Quantum Max Cut on a graph with 6 vertices and 9 edges, with weights

On 6 qubits, hᵢⱼ = (1 − SWAPᵢⱼ)/2 projects on a singlet. Bound the top eigenvalue λ of Σ w hᵢⱼ over the 9 edges:
w = 3 on 1–2
w = 2 on 1–4, 2–5, 4–5, 4–6, 5–6
w = 1 on 2–3, 3–4, 3–5

Bounds are rounded outwards (lower ones down, upper ones up). Percentages come from the printed bounds, and the share of λ that the matching achieves is rounded down.

Any state's score bounds λ from below. A maximum cut, {1,3,5,6} | {2,4}, misses 3–5, 5–6, and scores 13/2 as a product state. Singlets on the matching 1–2, 3–4, 5–6 leave 1/4 on the other edges, and score 6 + 10/4 = 8.5.

From above, a star of d edges has Σh ≤ (d+1)/2, so the positive parts of 2⟨h⟩ − 1 form a fractional matching. Its dual, yᵢ + yⱼ ≥ w with y = 2 on {2} and 1 on {1,4,5,6} (0 elsewhere), gives λ ≤ (16 + 6)/2 = 11.

Squares of Hermitian operators are nonnegative, and expand by h² = h and {hᵢⱼ, hᵢₖ} = (hᵢⱼ + hᵢₖ − hⱼₖ)/2.
  (7 − 5h₁₂ − 4h₁₄)² = 49 − 35h₁₂ − 30h₁₄ − 10h₂₄, weight 13
  (6 − 4h₁₂ − 2h₂₃ − 3h₂₅)² = 36 − 22h₁₂ − 13h₂₃ − 18h₂₅ − 4h₁₃ − 6h₁₅ − 3h₃₅, weight 13
  (8 − 5(h₁₂ + h₂₅) − 2h₂₃)² = 64 − 37.5(h₁₂ + h₂₅) − 18h₂₃ − 5(h₁₃ + h₃₅) − 12.5h₁₅, weight 4
  (5 − 2(h₁₄ + h₄₆) − 3h₃₄ − h₄₅)² = 25 − 10(h₁₄ + h₄₆) − 13.5h₃₄ − 5.5h₄₅ − 3(h₁₃ + h₃₆) − (h₁₅ + h₅₆) − 2h₁₆ − 1.5h₃₅, weight 20
  (4 − 2(h₂₅ + h₃₅ + h₅₆) − h₄₅)² = 16 − 7(h₂₅ + h₃₅ + h₅₆) − 4h₄₅ − 2(h₂₃ + h₂₆ + h₃₆) − (h₂₄ + h₃₄ + h₄₆), weight 30
  (3 − 2(h₄₅ + h₄₆ + h₅₆))² = 9 − 6(h₄₅ + h₄₆ + h₅₆), weight 61
The weighted sum is ≥ 0, with constant 13×49 + 13×36 + 4×64 + 20×25 + 30×16 + 61×9 = 2890. Dropping non-edges, each coefficient of −h should reach 298w:
  1–2: 13×35 + 13×22 + 4×37.5 = 891, short by 3
  1–4: 13×30 + 20×10 = 590, short by 6
  2–3: 13×13 + 4×18 + 30×2 = 301
  2–5: 13×18 + 4×37.5 + 30×7 = 594, short by 2
  3–4: 20×13.5 + 30×1 = 300
  3–5: 13×3 + 4×5 + 20×1.5 + 30×7 = 299
  4–5: 20×5.5 + 30×4 + 61×6 = 596
  4–6: 20×10 + 30×1 + 61×6 = 596
  5–6: 20×1 + 30×7 + 61×6 = 596
Since h ≤ 1, λ ≤ (2890 + 11)/298 < 9.7349.

Diagonalization certifies 9.17257 ≤ λ ≤ 9.17258. Measured from the lower end, the stars are 20% off and these squares 6.1%. At level k of a hierarchy, a semidefinite program finds the best sum of squares of degree-k polynomials in Paulis or swaps:
  Pauli level 1 (15 moments): λ ≤ 12.2561, 34% off
  swap level 1 (60 moments): λ ≤ 9.2436, 0.77% off
  Pauli level 2 (60 moments): λ ≤ 9.17296, 0.0043% off
  swap level 2 (75 moments, 0.2 s): λ ≤ 9.17258, <0.001% off

Uncertified ⟨h⟩ at swap level 1 (in brackets, the top eigenstate): 0.83 (0.86) on 1–2, 0.61 (0.57) on 1–4, 0.51 (0.57) on 2–3, 0.46 (0.34) on 2–5, 0.79 (0.86) on 3–4, 0.32 (0.35) on 3–5, 0.30 (0.19) on 4–5, 0.33 (0.34) on 4–6, 0.85 (0.96) on 5–6. The relaxation puts 4.056 on the 10 pairs within {1…5}, where a total spin ≥ 1/2 allows (5 − 1)(5 + 3)/8 = 4. That constraint alone gives 9.2143, closing 41% of the gap.

Total spin 3 scores 0. For each lower total spin S, the top eigenvalue, and its bound from swap level 1 with ⟨hS²⟩ = S(S+1)⟨h⟩ imposed:
  S = 2, irrep [5,1], dimension 6 − 1 = 5: x/2 ≈ 5.406, where x³ − 21x² + 133x − 247 = 0; bound 5.406
  S = 1, irrep [4,2], dimension 15 − 6 = 9: 8.725; bound 8.729
  S = 0, irrep [3,3], dimension 20 − 15 = 5: 9.173; bound 9.173
Only S = 0 has a bound reaching λ.

By the printed squares alone, the matching achieves 8.5/9.7349 ≥ 87.3% of λ.